An electron in a fourfold-symmetric island with 13 facets

In nm, the crystal is cut out by z ≥ 0, x ≤ 4, x + y ≤ 5 and x + y + z ≤ 7, with their images under x → −x, y → −y and x ↔ y. Bound the lowest eigenvalue λ of the continuum −∇² with hard walls, and the confinement energy 38.1λ/m meV for an effective mass of m = 0.067 electron masses.

Bounds are rounded outwards (lower ones down, upper ones up). Gaps, percentages and energies in meV come from the printed bounds.

facet | copies | corners | area | distance from (0, 0, 5/2) | copies×area/distance
z = 0 | 1 | (−4, −1, 0), (−1, −4, 0), (1, −4, 0), (4, −1, 0), (4, 1, 0), (1, 4, 0), (−1, 4, 0), (−4, 1, 0) | 46 | 5/2 | 92/5
x = 4 | 4 | (4, −1, 0), (4, 1, 0), (4, 1, 2), (4, 0, 3), (4, −1, 2) | 5 | 4 | 5
x + y = 5 | 4 | (4, 1, 0), (1, 4, 0), (1, 4, 2), (4, 1, 2) | 6√2 | 5√2/2 | 48/5
x + y + z = 7 | 4 | (4, 0, 3), (4, 1, 2), (1, 4, 2), (0, 4, 3), (0, 0, 7) | 23√3/2 | 3√3/2 | 92/3

The volume is 115/3 + 80/3 + 40 + 69 = 174, and a ball of that volume has a lower level (Faber–Krahn), so λ ≥ 0.8228. A trial state that is constant on scaled copies of the surface gives λ ≤ π²Σ(area/distance)/(3×volume) ≈ π²×63.667/(3×174.00), at most 1.204.

The section at height z has the area S = 46 for 0 ≤ z ≤ 2, 62 − 4z − 2z² for 2 ≤ z ≤ 3 and 98 − 28z + 2z² for 3 ≤ z ≤ 7. By Faber–Krahn in the plane it costs at least V = (2.4048255…)²π/S, so the lowest level of −f″ + Vf is a lower bound. With each slab's least V, integrate −f″ + Vf = 0.851f downwards from f(7) = 0:

down to z | largest S | V ≥ | −f′/f
6.8 | 0.08000 | 227 | 15.1
6.4 | 0.7200 | 25.2 | 5.03
6 | 2.000 | 9.08 | 3.03
5.6 | 3.920 | 4.63 | 2.13
5.2 | 6.480 | 2.80 | 1.60
4.8 | 9.680 | 1.87 | 1.24
4.4 | 13.52 | 1.34 | 0.963
4 | 18.00 | 1.00 | 0.739
3.6 | 23.12 | 0.785 | 0.550
3.2 | 28.88 | 0.629 | 0.376
2.8 | 35.12 | 0.517 | 0.208
2.4 | 40.88 | 0.444 | 0.039
2 | 46.00 | 0.394 | −0.147
1.6 | 46.00 | 0.394 | −0.355
1.2 | 46.00 | 0.394 | −0.635
0.8 | 46.00 | 0.394 | −1.11
0.4 | 46.00 | 0.394 | −2.39
0 | 46.00 | 0.394 | −128

With no node, λ ≥ 0.851. Among states even under x → −x and y → −y, Liu's Crouzeix–Raviart bound (10170 faces) puts the first two levels above 0.905 and 1.79. Given the second, Lehmann–Goerisch turns each Ritz upper bound into a lower one, here with polynomials on 90 tetrahedra:

degree | functions | lower | upper | gap/upper | time
2 | 116 | 0.964 | 1.006 | 4.2% | 30 ms
3 | 393 | 0.9860 | 0.9873 | 0.13% | 80 ms
4 | 936 | 0.98663 | 0.98681 | 0.018% | 0.2 s
6 | 3180 | 0.986723 | 0.986746 | 0.0023% | 1.1 s

With 0.986723 ≤ λ ≤ 0.986746, the energy is 561.106 to 561.120 meV, of which Faber–Krahn proves 83% and the slices 86%. The lowest level that is odd under x → −x lies in [1.7795, 1.7806], by the same method, so it is 450.80 to 451.45 meV higher.